One- and two-photon Jaynes–Cummings model with a Stark term and a Kerr term: second level of a sector

A doublet (σz = ±1, σ₊ = σ₋† = |↑⟩⟨↓|) couples to an untruncated oscillator a. In units of a's quantum,
H = a†a + 0.1σz − 0.1σz a†a + 0.2a†²a² + 0.2(a²σ₊ + a†²σ₋) + 0.4(aσ₊ + a†σ₋).
Enclose the second-lowest eigenvalue E among the states that H connects to |1,↓⟩ (one quantum).

Bounds are rounded outwards (lower ones down, upper ones up). Gaps come from the printed numbers.

a²σ₊ annihilates |1,↓⟩, and aσ₊ and a†²σ₋ alternately generate |1,↓⟩, |0,↑⟩, |2,↓⟩, |1,↑⟩, |3,↓⟩, …. In this chain d(n) = ⟨n|H|n⟩ and β(n) = ⟨n−1|H|n⟩², counting sites from 0.
|j+1,↓⟩: d(2j) = (j+1) − 0.1 + 0.1(j+1) + 0.2j(j+1) = 0.2j² + 1.3j + 1, β(2j) = 0.04j(j+1).
|j,↑⟩: d(2j+1) = j + 0.1 − 0.1j + 0.2j(j−1) = 0.2j² + 0.7j + 0.1, β(2j+1) = 0.16(j+1).
Thus d = 1, 0.1, 2.5, 1, 4.4, 2.3, 6.7, 4, … and β = 0, 0.16, 0.08, 0.32, 0.24, 0.48, 0.48, 0.64, ….

For any weight q > 0, a link can lower the energy by at most qψ(n)² + (β/q)ψ(n−1)², by a completed square. So H ≥ diag R, with R(n) = d(n) − q(n) − β(n+1)/q(n+1) and q(0) = 0. For the tail, q(2j) = j+1 and q(2j+1) = 0.4(j+1) give, for n ≥ 1,
R(2j) = 0.2j² + 1.3j + 1 − (j+1) − 0.4 = 0.2j² + 0.3j − 0.4,
R(2j+1) = 0.2j² + 0.7j + 0.1 − 0.4(j+1) − 0.04(j+1) = 0.2j² + 0.26j − 0.34.
Beyond site 6, R(n) ≥ R(7) = 2.24 ≥ x = 0.75, so there the pivots of H − x, eliminated inwards by p(n) = d(n) − x − β(n+1)/p(n+1), are at least q(n). From q(7) = 1.6, rounding down:
p(6): 5.95 − 0.64/1.6 → 5.55
p(5): 1.55 − 0.48/5.55 → 1.463
p(4): 3.65 − 0.48/1.463 → 3.321
p(3): 0.25 − 0.24/3.321 → 0.177
p(2): 1.75 − 0.32/0.177 → −0.058
p(1): −0.65 + 0.08/0.058 → 0.729
p(0): 0.25 − 0.16/0.729 → 0.03
With one negative pivot, Sylvester's law of inertia allows at most one level below x, so E ≥ 0.75.

Cutting the chain after site 6 can only raise each level (Ritz). At x = 0.752, rounding up:
p(6): 5.948 → 5.948
p(5): 1.548 − 0.48/5.948 → 1.468
p(4): 3.648 − 0.48/1.468 → 3.322
p(3): 0.248 − 0.24/3.322 → 0.176
p(2): 1.748 − 0.32/0.176 → −0.07
p(1): −0.652 + 0.08/0.07 → 0.491
p(0): 0.248 − 0.16/0.491 → −0.077
Two are negative, so E < 0.752.

Likewise, with more digits and enough sites to converge, for levels 1 to 3:
level | uncoupled | lower | upper
1 | 0.1 | −0.0830 | −0.0829
2 | 1 | 0.7510 | 0.7511
3 | 1 | 1.1484 | 1.1485
Levels 2 and 3 stay at least 0.397 apart.

Levels 1 to 3 have the mean spacing D ≈ 0.616. Each row is a separate certificate, whose pivots keep more digits than the worked ones.
last site kept | lower (pivots) | upper (chain cut there) | gap/D | time
1 | 0.10 (tail) | 1.16 | 1.7 | 3 ms
2 | 0.12 (tail) | 1.15 | 1.7 | 5 ms
3 | 0.744 | 0.816 | 0.12 | 4 ms
5 | 0.75086 | 0.75137 | 8.3e-4 | 4 ms
6 | 0.751013 | 0.751038 | 4.1e-5 | 4 ms
8 | 0.751025802 | 0.751025820 | 2.9e-8 | 4 ms
(tail): set by the least R further out.

The uncertified eigenvector's largest weights are 87.6% on |1,↑⟩ and 8.6% on |2,↓⟩, with ⟨a†a⟩ ≈ 1.12 and ⟨σz⟩ ≈ 0.770.